The magnetization curve of the spin-½ Ising–Heisenberg two-leg ladder

Each cell n ∈ ℤ has spins aₙ and bₙ of length ½ (ħ = 1), and

H = H₀ − h Sᶻ_total, with H₀ = Σₙ [aₙ·aₙ₊₁ + bₙ·bₙ₊₁ + 0.25 aᶻₙbᶻₙ].

Bound M, the ground state's Sᶻ per cell, for h ≥ 0.

Bounds on energies, M and h are rounded outwards (lower ones down, upper ones up). Widths come from the printed bounds.

Let e(h) be the ground-state energy per cell. At h = 0.8, the translates of

K = 0.5 a₁·a₂ + 0.5 a₂·a₃ + 0.5 b₁·b₂ + 0.5 b₂·b₃ + 0.05 aᶻ₁bᶻ₁ + 0.15 aᶻ₂bᶻ₂ + 0.05 aᶻ₃bᶻ₃ − 0.15 aᶻ₁ − 0.5 aᶻ₂ − 0.15 aᶻ₃ − 0.15 bᶻ₁ − 0.5 bᶻ₂ − 0.15 bᶻ₃

add up to H. The lowest sectors of K begin at −0.997 for total Sᶻ = −1 (15 states), −1.079 for 0 (20), −1.1104 for 1 (15) and −0.692 for 2 (6). So e(0.8) ≥ −1.111.

Below, L ≤ e comes in the same way from clusters of up to eleven spins, with optimized weights. These are separate certificates, which are not printed, and L(0.8) = −1.011 improves on the bound from K. A matrix-product state with ⟨H₀⟩ ≤ ε and magnetization m (both rounded safely) gives e ≤ U = ε − hm, rounded up. Reversing all spins shows that M ≥ 0 for h > 0. A ground state at h is a trial state at h′, so (h′ − h)M ≤ U(h) − L(h′), and the best h′ on each side gives the last column. A cluster certificate proves M = 1 for h > 2.126.

h | ε | m | U | L | proved M
0 | −0.8965 | 0 | −0.8965 | −0.94 | within ±0.14
0.2 | −0.8965 | 0 | −0.8965 | −0.943 | 0 to 0.20
0.4 | −0.8733 | 0.0857 | −0.9075 | −0.954 | 0 to 0.25
0.6 | −0.847 | 0.1382 | −0.9299 | −0.976 | 0 to 0.30
0.8 | −0.8085 | 0.193 | −0.9629 | −1.011 | 0.03 to 0.35
1 | −0.7554 | 0.252 | −1.0074 | −1.054 | 0.08 to 0.40
1.2 | −0.6839 | 0.3169 | −1.0641 | −1.106 | 0.14 to 0.46
1.4 | −0.5886 | 0.3901 | −1.1347 | −1.169 | 0.20 to 0.55
1.6 | −0.4593 | 0.4761 | −1.221 | −1.247 | 0.28 to 0.64
1.8 | −0.275 | 0.5842 | −1.3265 | −1.351 | 0.39 to 0.75
2 | 0.0301 | 0.744 | −1.4579 | −1.476 | 0.53 to 0.90
2.2 | 0.5625 | 1 | −1.6375 | −1.6375 | 1

The trial states stay at m ≈ 0 from h = 0 to 0.2, but with U − L up to 0.0465 there, M is held only loosely. The trial state at h = 0 has, averaged over n, ⟨aₙ·aₙ₊₁⟩ = −0.439, ⟨bₙ·bₙ₊₁⟩ = −0.439 and ⟨aᶻₙbᶻₙ⟩ = −0.072.

At h = 0.2, the rows 0 and 0.8 give (−0.94 + 0.8965)/0.2 ≤ M ≤ (−0.8965 + 1.011)/0.6. That interval depends on the cluster (a run of sites in the order a₁, b₁, a₂, …) as follows. The row a₁…b₃ beats the −1.111 of K on the same cluster, because K has simple weights in place of the optimal ones.

best of up to three clusters of each length, by the sum of both L | L(0) | L(0.8) | M(0.2) | width, as a part of saturation | time
a₁…b₂ | −1.502 | −1.502 | 0 to 1 | 100% | 0.04 s
a₁…a₃ | −1.253 | −1.304 | 0 to 0.68 | 68% | 0.07 s
a₁…b₃ | −1.005 | −1.101 | 0 to 0.35 | 35% | 0.1 s
a₁…a₄ | −1.005 | −1.067 | 0 to 0.29 | 29% | 0.2 s
a₁…b₄ | −1.004 | −1.032 | 0 to 0.23 | 23% | 0.6 s
a₁…a₅ | −0.972 | −1.029 | 0 to 0.23 | 23% | 1 s
a₁…b₅ | −0.94 | −1.027 | 0 to 0.22 | 22% | 2 s
first table (up to 11 spins) | −0.94 | −1.011 | 0 to 0.20 | 20% | 4 s

The rounded table can't prove an exactly flat plateau, but it limits how wide one can be. A state of magnetization M has ⟨H₀⟩ ≥ L + hM for every row of the first table. To be a ground state it must lie at or below every trial energy, which is possible only between the fields listed here for chosen values of M.

M | ⟨H₀⟩ ≥ | lowest h | highest h
0 | −0.94 | 0 | (−0.847 + 0.94)/0.1382 ≤ 0.68
1/2 | −0.447 | (−0.447 + 0.6839)/(0.5 − 0.3169) ≥ 1.29 | (0.0301 + 0.447)/(0.744 − 0.5) ≤ 1.96